An electron in an island with two mirror planes and 8 facets

In nm, the crystal is cut out by z ≥ 0, z ≤ 3, y + z ≤ 4 and x + y + z ≤ 5, with their images under sign changes of x and y. Bound the lowest eigenvalue λ of the continuum −∇² with hard walls, and the confinement energy 38.1λ/m meV for an effective mass of m = 0.25 electron masses.

Bounds are rounded outwards (lower ones down, upper ones up). Gaps, percentages and energies in meV come from the printed bounds.

facet | copies | corners | area | distance from (0, 0, 3/2) | copies×area/distance
z = 0 | 1 | (−1, −4, 0), (1, −4, 0), (5, 0, 0), (1, 4, 0), (−1, 4, 0), (−5, 0, 0) | 48 | 3/2 | 32
z = 3 | 1 | (−1, −1, 3), (1, −1, 3), (2, 0, 3), (1, 1, 3), (−1, 1, 3), (−2, 0, 3) | 6 | 3/2 | 4
y + z = 4 | 2 | (−1, 4, 0), (−1, 1, 3), (1, 1, 3), (1, 4, 0) | 6√2 | 5√2/4 | 48/5
x + y + z = 5 | 4 | (5, 0, 0), (1, 4, 0), (1, 1, 3), (2, 0, 3) | 15√3/2 | 7√3/6 | 180/7

The volume is 24 + 3 + 10 + 35 = 72, and a ball of that volume has a lower level (Faber–Krahn), so λ ≥ 1.481. A trial state that is constant on scaled copies of the surface gives λ ≤ π²Σ(area/distance)/(3×volume) ≈ π²×71.314/(3×72.000), at most 3.259.

The section at height z has the area S = 48 − 20z + 2z² for 0 ≤ z ≤ 3. By Faber–Krahn in the plane it costs at least V = (2.4048255…)²π/S, so the lowest level of −f″ + Vf is a lower bound. With each slab's least V, integrate −f″ + Vf = 1.9f downwards from f(3) = 0:

down to z | largest S | V ≥ | −f′/f
2.8 | 7.680 | 2.36 | 5.03
2.6 | 9.520 | 1.90 | 2.51
2.4 | 11.52 | 1.57 | 1.62
2.2 | 13.68 | 1.32 | 1.14
2 | 16.00 | 1.13 | 0.797
1.8 | 18.48 | 0.983 | 0.526
1.6 | 21.12 | 0.860 | 0.285
1.4 | 23.92 | 0.759 | 0.050
1.2 | 26.88 | 0.675 | −0.197
1 | 30.00 | 0.605 | −0.480
0.8 | 33.28 | 0.545 | −0.837
0.6 | 36.72 | 0.494 | −1.36
0.4 | 40.32 | 0.450 | −2.28
0.2 | 44.08 | 0.412 | −4.84
0 | 48.00 | 0.378 | −428

With no node, λ ≥ 1.9. Among states even under x → −x and y → −y, Liu's Crouzeix–Raviart bound (10589 faces) puts the first two levels above 1.93 and 3.86. Given the second, Lehmann–Goerisch turns each Ritz upper bound into a lower one, here with polynomials on 57 tetrahedra:

degree | functions | lower | upper | gap/upper | time
2 | 59 | 2.03 | 2.26 | 10% | 20 ms
3 | 216 | 2.146 | 2.157 | 0.51% | 50 ms
4 | 534 | 2.1513 | 2.1527 | 0.065% | 90 ms
6 | 1881 | 2.15204 | 2.15223 | 0.0088% | 0.6 s

With 2.15204 ≤ λ ≤ 2.15223, the energy is 327.970 to 328.000 meV, of which Faber–Krahn proves 69% and the slices 88%. The lowest level that is odd under x → −x lies in [3.3839, 3.3872], by the same method, so it is 187.70 to 188.24 meV higher. The lowest level that is odd under y → −y lies in [3.7384, 3.7439], by the same method, so it is 241.73 to 242.60 meV higher.